Quantum bond vibrations in a C₁₆H₁₂ skeleton with two five-membered rings and one six-membered ring

In a Su–Schrieffer–Heeger model without Coulomb terms, 16 π electrons in all, each of spin ½, move on 16 carbon atoms, bonded along 1–2–3–4–5–6–7–8–9–10–11–12–13–14–15–11, 3–16–6, 5–10. The one-electron matrix h has −t on each of the 18 bonds, and each t is the coordinate of its own untruncated oscillator, with the potential (t − 1)²/κ and the quantum ω. In units of an unstrained bond's hopping, κ = 0.5 and ω = 0.1. Enclose the ground energy E, counted from the free oscillators' zero-point energy.

Bounds are rounded outwards (lower ones down, upper ones up), and both terms of a bond's energy are rounded so as to lower it. The tables' gaps come from the printed numbers.

At t = 1, det(x + h) = (x² + x − 1)(x¹⁴ − x¹³ − 16x¹² + 15x¹¹ + 97x¹⁰ − 86x⁹ − 280x⁸ + 238x⁷ + 395x⁶ − 329x⁵ − 245x⁴ + 212x³ + 39x² − 49x + 7). The occupied Hückel levels are −2.459, −2.105, −1.722, −1.301, −1.187, −0.657, −0.618, −0.496, which before rounding give −21.089. A Lewis structure that doubles 1–2, 3–16, 4–5, 6–7, 8–9, 10–11, 12–13, 14–15, at t = 1.5, gives E ≤ −8·2.5 = −20.

At any geometry the electrons' energy is at least −tr|X|, with X = h − μ, and tr|X| ≤ tr(A + XA⁻¹X)/2 for every matrix A > 0. That is quadratic in the t's, so H lies above a set of softened harmonic oscillators. For μ = 0 and a diagonal A, each atom adds −A/2. A bond gains −ct², with c the mean of 1/A on its two atoms, and its ground energy is −c/(1 − κc) + (ω/2)(√(1 − κc) − 1).
A = 2, as in McClelland's bound, gives E ≥ −16·1 − 18(0.6667 + 0.0067) = −28.1212. Better, take A = 1.4 on the one atom with one bond, 1.9 on the ten atoms with two bonds and 2.3 on the five atoms with three bonds:
one bond of type 1–2: c = 165/266, 1 − κc = 367/532, energy −0.8992 − 0.0085
five bonds of type 2–2: c = 10/19, 1 − κc = 14/19, energy −0.7143 − 0.0071
nine bonds of type 2–3: c = 210/437, 1 − κc = 332/437, energy −0.6326 − 0.0065
three bonds of type 3–3: c = 10/23, 1 − κc = 18/23, energy −0.5556 − 0.0058
So E ≥ −(1·1.4 + 10·1.9 + 5·2.3)/2 − 1·0.9077 − 5·0.7214 − 9·0.6391 − 3·0.5614 = −27.9008.

From above, relaxing the bonds to t = 1 + κp, with p the bond order, moves the levels to −3.13, −2.71, −2.24, −1.67, −1.60, −0.90, −0.84, −0.73, at an elastic cost of 3.298. From the unrounded levels, that determinant gives E ≤ −24.348, and mixing in states with one phonon and one electron–hole pair gives E ≤ −24.401 (50 ms). The unrounded levels' HOMO–LUMO gap goes from 0.296 to 0.562. The tables give upper minus lower bound relative to the upper bound's gain over Hückel, here 3.312. The choice A = |X|, with μ at the Fermi level, makes the inequality exact at one geometry. At the relaxed one its diagonal is 1.34, 1.79, 1.99, 1.52, 1.96, 2.00, 1.67, 1.75, 1.68, 1.99, 1.91, 1.62, 1.65, 1.65, 1.62, 1.51. The first two rows are worked above, and each later bound is a separate certificate with a full matrix A.
A | E ≥ | gap
a number | −28.1212 | 112%
by number of bonds | −27.9008 | 106%
|X| with every t ≈ 1.29 | no bound: the oscillators are unstable | undefined
|X| at the relaxed geometry | −24.668 | 8.1%
optimized (30 ms) | −24.636 | 7.1%

At the relaxed geometry the comparison potential touches the true one and is convex, so for classical nuclei that geometry is the global minimum (to 10⁻⁶ in energy). The optimized A leaves frequencies of 0.46 to 0.87 times ω. Against the determinant it loses 0.288, 6.8% of that in the potential's minimum and 93.2% in zero-point energy, while the phonon admixture gains 0.053. Uncertified:
bonds | Hückel p | relaxed t | mean t in the lower bound
1–2 | 0.90 | 1.46 | 1.45
2–3 | 0.42 | 1.18 | 1.19
3–4 | 0.54 | 1.25 | 1.26
3–16 | 0.65 | 1.36 | 1.33
4–5 | 0.57 | 1.32 | 1.30
5–6 | 0.49 | 1.23 | 1.23
5–10 | 0.52 | 1.24 | 1.25
6–7 | 0.65 | 1.35 | 1.33
6–16 | 0.46 | 1.21 | 1.23
7–8 | 0.55 | 1.25 | 1.28
8–9 | 0.75 | 1.39 | 1.37
9–10 | 0.47 | 1.22 | 1.24
10–11 | 0.54 | 1.30 | 1.27
11–12, 11–15 | 0.51 | 1.23 | 1.24
12–13, 14–15 | 0.74 | 1.39 | 1.37
13–14 | 0.54 | 1.24 | 1.25

one change | range of relaxed t | E ≥, relaxed A | E ≥, optimized A | E ≤ | gap
ω = 0.03 | as above | −24.445 | −24.440 | −24.365 | 2.3%
ω = 0.3 | as above | −25.307 | −25.122 | −24.486 | 19%
ω = 0.5 | as above | −25.945 | −25.548 | −24.556 | 29%
ω = 1 | as above | −27.541 | −26.479 | −24.691 | 50%
κ = 0.1 | 1.04 to 1.09 | −21.809 | −21.807 | −21.748 | 9.0%
κ = 0.2 | 1.08 to 1.18 | −22.525 | −22.518 | −22.409 | 8.3%
κ = 0.3 | 1.12 to 1.28 | −23.240 | −23.225 | −23.071 | 7.8%
κ = 1.2 | 1.37 to 2.14 | unstable | −29.608 | −29.149 | 5.7%
κ = 1.5 | 1.43 to 2.43 | unstable | −31.783 | −31.244 | 5.3%